Ground state of a quantum tree with four Dirichlet ends

The wires are AB, BD, CE, CF, GH, GJ, HI, JL, JM, FO, IO, IO, JO of length 1; BC, FG, HK of length 2. On each, the Hamiltonian is −d²/dx². At an end marked O, ψ = 0. At the vertices A to M, ψ is continuous and its outgoing slopes add up to zero. Bound the lowest level λ₁.

Bounds are rounded outwards (lower ones down, upper ones up), and the tabulated energies are rounded up. Gaps come from the printed bounds.

The total length is 19, and cutting AB, BC, BD, CE, CF, HK, JL or JM would isolate a part from O, so rearrangement onto an interval with one free end gives λ₁ ≥ π²/1444 ≥ 0.00683.

The torsion function w solves −w″ = 1. Its vertex values, named after the vertices, obey Σ(own − neighbour's)/ℓ = Σℓ/2, summed over a vertex's wires, of lengths ℓ:

2A − 2B = 1
−2A + 5B − C − 2D = 4
−B + 5C − 2E − 2F = 4
−2B + 2D = 1
−2C + 2E = 1
−2C + 5F − G = 4
−F + 5G − 2H − 2J = 4
−2G + 5H − 2I − K = 4
−2H + 6I = 3
−G + 4J − L − M = 2
−H + K = 2
−2J + 2L = 1
−2J + 2M = 1

So (A, B, C, D, E, F, G, H, I, J, K, L, M) = (1420, 1383, 939, 1420, 976, 532, 486, 447, 186, 354, 595, 391, 391)/74.

wire | ℓ | w, with x from the first end | maximum | ∫w | ∫w²
AB | 1 | 710/37 − x²/2 | 710/37 at A | 19.02 | 361.9
BC | 2 | 1383/74 − 2x − x²/2 | 18.69 at B | 32.05 | 519.5
BD | 1 | 1383/74 + x − x²/2 | 710/37 at D | 19.02 | 361.9
CE | 1 | 939/74 + x − x²/2 | 488/37 at E | 13.02 | 169.6
CF | 1 | 939/74 − 5x − x²/2 | 12.69 at C | 10.02 | 103.0
FG | 2 | 266/37 + 51x/74 − x²/2 | 7.427 at x = 51/74 | 14.42 | 104.1
GH | 1 | 243/37 − x/37 − x²/2 | 243/37 at G | 6.39 | 40.8
GJ | 1 | 243/37 − 95x/74 − x²/2 | 243/37 at G | 5.76 | 33.4
HI | 1 | 447/74 − 112x/37 − x²/2 | 6.041 at H | 4.36 | 20.1
HK | 2 | 447/74 + 2x − x²/2 | 8.041 at K | 14.75 | 109.5
JL | 1 | 177/37 + x − x²/2 | 5.284 at L | 5.12 | 26.2
JM | 1 | 177/37 + x − x²/2 | 5.284 at M | 5.12 | 26.2
FO | 1 | 266/37 − 495x/74 − x²/2 | 266/37 at F | 3.68 | 17.8
IO | 1 | 93/37 − 149x/74 − x²/2 | 93/37 at I | 1.34 | 2.3
IO | 1 | 93/37 − 149x/74 − x²/2 | 93/37 at I | 1.34 | 2.3
JO | 1 | 177/37 − 317x/74 − x²/2 | 177/37 at J | 2.48 | 8.0

For a positive function, the least value of −w″/w is a lower bound (Barta), so λ₁ ≥ 1/max w ≥ 0.05211. As a trial state, w gives λ₁ ≤ ∫w/∫w² ≈ 157.9/1907, at most 0.08281.

Grounding one more vertex (ψ = 0 there) gives a lowest level of at most λ₂. The new torsion function peaks at 325/44 for A, 7.234 for B, 6.869 for C, 325/44 for D, 10.78 for E, 12 for F, 17 for G, 199/11 for H, 151/8 for I, 475/26 for J, 18.74 for K, 18.77 for L and 18.77 for M. With C grounded it has A = 13/2, B = 6, D = 13/2, E = 1/2, F = 112/65, G = 60/13, H = 633/130, I = 138/65, J = 99/26, K = 893/130, L = 56/13, M = 56/13 and peaks at K, so Barta gives λ₂ ≥ 0.145.

With more digits, the energy of w is 157.8806/1906.650 ≈ 0.0828052, and its variance is 19/1906.650 − 0.0828052² ≈ 0.0031084. Temple's bound is 0.0828052 − 0.0031084/(0.145 − 0.0828052), so λ₁ ≥ 0.03282, no better than Barta's 0.05211. Each further step solves −v″ = w and replaces w by v. The table gives its energy and variance, and Temple's bound both with λ₂ ≥ 0.145 and with λ₂ ≥ 0.214, which an exact count of levels proves.

step | upper | variance | lower, with 0.145 | with 0.214 | smaller gap/upper | time so far
1 | 0.08281 | 0.0031084 | 0.03282 | 0.05911 | 29% | <1 ms
2 | 0.07101 | 0.000206 | 0.06822 | 0.06956 | 2.0% | 3 ms
3 | 0.069757 | 2.13×10⁻⁵ | 0.06947 | 0.06960 | 0.23% | 5 ms
4 | 0.06962563 | 2.234×10⁻⁶ | 0.069595 | 0.069610 | 0.022% | 9 ms